Ground state of 14 particles with the Coulomb repulsion 1/r on a ring torus

14 identical classical particles lie on the torus (ρ − 2)² + z² = 1 (ρ is the distance from the z axis). Each of the 91 pairs adds v = 1/r, with r the straight-line distance. Enclose the lowest energy E₀ over all configurations.

Bounds are rounded outwards (lower ones down, upper ones up). Gaps come from the printed bounds.

The tangent in r² at r = 4.4 gives v ≥ 0.3409 − 0.0058697r² (rounded outwards). All points lie in a ball of squared radius 9, so Σ_pairs r² ≤ 1764, and E₀ ≥ 20.66. A regular 14-gon at ρ = 3 has the distances 1.335, 2.603, 3.741, 4.691, 5.406, 5.85, 6. Unrounded, they give v = 0.7490, 0.3841, 0.2673, 0.2132, 0.1850, 0.1710, 0.1667, so E₀ ≤ 28.75.

The best of 600 numerical descents (point group D7d), with its particles grouped by place on the meridian, and with distances and energies from the unrounded positions:
particles | ρ | z | azimuths φ (°) | nearest r | Σv within
7 | 2.738 | 0.675 | 0 51 103 154 206 257 309 | 1.819 | 5.8928
7 | 2.738 | −0.675 | 26 77 129 180 231 283 334 | 1.819 | 5.8928
Pairs between rows add 15.4903. The total, verified and rounded up, gives E₀ ≤ 27.2759.

Let K(x, x′) = Σ_m K_m(s, s′) cos m(φ − φ′), s being the place on the meridian. If each K_m is a positive semidefinite form in a few functions of s, then Σ_ij K, with i = j included, is a sum of squares. Subtracting it and sharing the one-body terms among the pairs gives E₀ ≥ 91 min [v − 2K(x, x′) + W(x) + W(x′)] with W = −K(x, x)/13. With functions adapted to the trial configuration above, a semidefinite program picks K at sampled positions, and the minimum is then bounded rigorously on small cells that cover all positions. Its dual, the relaxed optimum, is a pair distribution that no configuration need have. The table gives its (uncertified) particle count and mean z in zones cut midway between the rows above, omitting zones with under 0.01 and merging neighbours whose means nearly coincide. Gaps are relative to 14a|v′(a)| = 7.69, with a = 1.82 the median nearest distance.
functions for m = 0, 1, … | relaxed optimum | lower bound | gap | seconds
4 2 1 | 14 at 0.02 | 23.56 | 48% | 6.6
4 3 2 1 1 | 6.82 at 0.32, 7.18 at −0.3 | 26.472 | 10% | 6.7
6 5 3 3 2 1 1 | 6.99 at 0.65, 7.01 at −0.65 | 27.2131 | 0.82% | 9.4
8 7 6 5 4 3 2 2 1 1 | 7 at 0.67, 7 at −0.67 | 27.2724 | 0.046% | 9.2

A harmonic costs nothing on a thin ring where its own sum vanishes. On the trial's first row of 7, the unrounded angles give Σ_ij cos m(φ − φ′) = 0, 0, 0, 0, 0, 0, 49, 0, 0 for m = 1 to 9. Most of the best kernel's gap of 0.0035 is lost in passing from sampled positions to whole cells.

In all, 27.2724 ≤ E₀ ≤ 27.2759, a gap of 0.046% against the tangent's 86%.